Young-diagram inequalities for an SU(4) strip with three sites, two triangles and two pentagons per cell

For each n ∈ ℤ, the sites aₙ, bₙ and cₙ have four states (colours), P swaps two sites, and

H = Σₙ [P(aₙ, bₙ) + P(aₙ, aₙ₊₁) + P(aₙ, bₙ₊₁) + P(bₙ, aₙ₊₁) + P(bₙ, cₙ) + P(cₙ, cₙ₊₁)].

Bound the ground-state energy per cell, e, in exact rationals.

Bounds are rounded outwards (lower ones down, upper ones up), but values after ≈ are rounded to the nearest. The gap and percentages come from the printed bounds.

Averaged over n, let x = ⟨P(aₙ, bₙ)⟩, y = ⟨P(aₙ, aₙ₊₁)⟩, z = ⟨P(aₙ, bₙ₊₁) + P(bₙ, aₙ₊₁)⟩/2, u = ⟨P(bₙ, cₙ)⟩ and v = ⟨P(cₙ, cₙ₊₁)⟩, so that e = x + y + 2z + u + v. A block here is two groups of sites, with one coupling inside each and one between them. The sum P(A) of all swaps in a group equals Σ(column − row) over the boxes of its Young diagram, which has at most four rows and is written by row lengths. The swaps across are P(A; B) = P(A ∪ B) − P(A) − P(B), and α⊗β → γ gives the diagrams of A, B and A ∪ B. A block's lowest level, averaged over its images under the lattice's symmetries, is a linear inequality on the means, and a linear program combines these.

Single bonds give x ≥ −1, y ≥ −1, z ≥ −1, u ≥ −1 and v ≥ −1, so e ≥ −1 − 1 − 2 − 1 − 1 = −6. Such blocks of three or four gain nothing in x, y, z, u and v alone.

Blocks of five sites:
- P(a₁, b₁, b₂, a₃; a₂) is least for [211]⊗[1] → [2111], at −5 + 2 = −3, so x + 2y + z ≥ −3 (the last optimum had −4).
- P(a₁, a₂, c₂, a₃; b₂) is least for [211]⊗[1] → [2111], at −5 + 2 = −3, so x + 2z + u ≥ −3 (was −4).
- P(a₁, b₁, a₃, b₃; a₂) is least for [211]⊗[1] → [2111], at −5 + 2 = −3, so y + z ≥ −3/2 (was −2).
Then e = (1/3)(x + 2y + z) + (2/3)(x + 2z + u) + (1/3)(y + z) + (1/3)u + v ≥ −1 − 2 − 1/2 − 1/3 − 1 = −29/6 ≈ −4.8333. An optimal point is x = −2/3, y = −5/6, z = −2/3, u = −1, v = −1.

Blocks of six sites:
- P(a₁, b₁, b₂, a₃, b₃; a₂) is least for [221]⊗[1] → [2211], at −5 + 2 = −3, tied with [311]⊗[1] → [3111], so x + 2y + 2z ≥ −3 (was −11/3).
Then e = (1/2)(x + 2y + 2z) + (1/2)(x + 2z + u) + (1/2)u + v ≥ −3/2 − 3/2 − 1/2 − 1 = −9/2 = −4.5. An optimal point is x = −1, y = −1/2, z = −1/2, u = −1, v = −1.

Bring in the uncoupled p = ⟨P(bₙ, cₙ₊₁) + P(cₙ, bₙ₊₁)⟩/2, which must cancel in the end:
- P(a₁, c₁, a₂, c₂; b₁, b₂) is least for [211]⊗[2] → [2211], at −5 + 2 − 1 = −4, tied with [22]⊗[11] → [2211], [22]⊗[2] → [222] and [31]⊗[11] → [3111], so x + z + u + p ≥ −2.
- 2P(c₁, b₂; c₂) − P(c₁, b₂) is least for [11]⊗[1] → [111], at 2(−3 + 1) − (−1) = −3, tied with [2]⊗[1] → [21], so 2u + 2v − p ≥ −3.
Then e = (1/2)(x + 2y + 2z) + (1/4)(x + 2z + u) + (1/4)(x + z + u + p) + (1/4)z + (1/4)(2u + 2v − p) + (1/2)v ≥ −3/2 − 3/4 − 1/2 − 1/4 − 3/4 − 1/2 = −17/4 = −4.25. An optimal point is x = −1/2, y = −1/4, z = −1, u = −1/2, v = −1, p = 0.

Bring in the uncoupled q = ⟨P(bₙ, bₙ₊₂)⟩ and r = ⟨P(cₙ, cₙ₊₂)⟩, which must cancel in the end:
- 2P(a₁, a₂; b₁) − P(a₁, a₂) is least for [11]⊗[1] → [111], at 2(−3 + 1) − (−1) = −3, tied with [2]⊗[1] → [21], so 2x − y + 2z ≥ −3.
- P(b₁, a₂, a₃, c₃, a₄; b₃) is least for [221]⊗[1] → [2211], at −5 + 2 = −3, tied with [311]⊗[1] → [3111], so x + 2z + u + q ≥ −3.
- 2P(b₁, b₃; a₂) − P(b₁, b₃) is least for [11]⊗[1] → [111], at 2(−3 + 1) − (−1) = −3, tied with [2]⊗[1] → [21], so 4z − q ≥ −3.
- 3P(c₁, b₂, c₃; c₂) − P(c₁, b₂, c₃) is least for [111]⊗[1] → [1111], at 3(−6 + 3) − (−3) = −6, tied with [21]⊗[1] → [211] and [3]⊗[1] → [31], so 3u + 6v − 2p − r ≥ −6.
- P(c₁, c₃) is ±1, so r ≥ −1.
Then e = (2/97)(2x − y + 2z) + (99/194)(x + 2y + 2z) + (34/97)(x + z + u + p) + (19/194)(x + 2z + u + q) + (19/194)(4z − q) + (5/97)(2u + 2v − p) + (29/194)(3u + 6v − 2p − r) + (29/194)r ≥ −6/97 − 297/194 − 68/97 − 57/194 − 57/194 − 15/97 − 87/97 − 29/194 = −396/97 ≈ −4.0825. An optimal point is x = −87/97, y = −29/97, z = −73/97, u = −57/97, v = −77/97, p = 23/97, q = −1/97, r = −1.

All two-group blocks of up to six among nine consecutive sites (ordered a₁, b₁, c₁, a₂, …), with 18 unknowns, give e ≥ −4.0049 from 14 inequalities, a separate certificate that is not printed. The uncoupled p, q and r were picked with hindsight, by trying subsets of the means in this program's certificate.

From above, take products of antisymmetrized blocks. A swap is −1 inside one, and between blocks its mean is the chance of equal colours. Periods of 1, 2, 3 and 4 cells were searched.
- Single sites, repeated every two cells: give colour 1 to a₁, c₁, colour 2 to b₁, b₂ and colour 3 to a₂, c₂. Then x = 0, y = 0, z = 0, u = 0 and v = 0, so e ≤ 0.
- Pairs, repeated every four cells: antisymmetrize a₁b₁ in colours {1, 2}, c₁c₂ in colours {1, 3}, a₂b₂ in colours {3, 4}, a₃b₃ in colours {1, 2}, c₃c₄ in colours {2, 4} and a₄b₄ in colours {3, 4}. Then x = −1, y = 0, z = 0, u = 1/4 and v = (−2×1 + 2×0)/4 = −1/2, so e ≤ −5/4 = −1.25.
- Up to four sites, repeated every four cells: antisymmetrize a₁b₁a₂b₂ in a singlet, c₁c₂ in colours {1, 2}, a₃b₃a₄b₄ in a singlet and c₃c₄ in colours {3, 4}. Then x = −1, y = (−2×1 + 2×1/4)/4 = −3/8, z = (−4×1 + 4×1/4)/8 = −3/8, u = 1/4 and v = (−2×1 + 2×0)/4 = −1/2, so e ≤ −19/8 = −2.375.

Numerically, weighted clusters of 8 sites certify e ≥ −3.873 (0.8 s for the best cluster tried), and a matrix-product state of bond dimension 32 certifies e ≤ −2.954 (21 s). The gap between the rational bounds −4.0049 (from all two-group blocks) and −19/8 is 1.63, about 37% of the best upper bound's depth below the infinite-temperature energy of 1.5.

The matrix-product state has x = −0.886, y = −0.393, z = −0.377, u = −0.293, v = −0.628, p = 0.301, q = 0.241 and r = −0.113 (uncertified).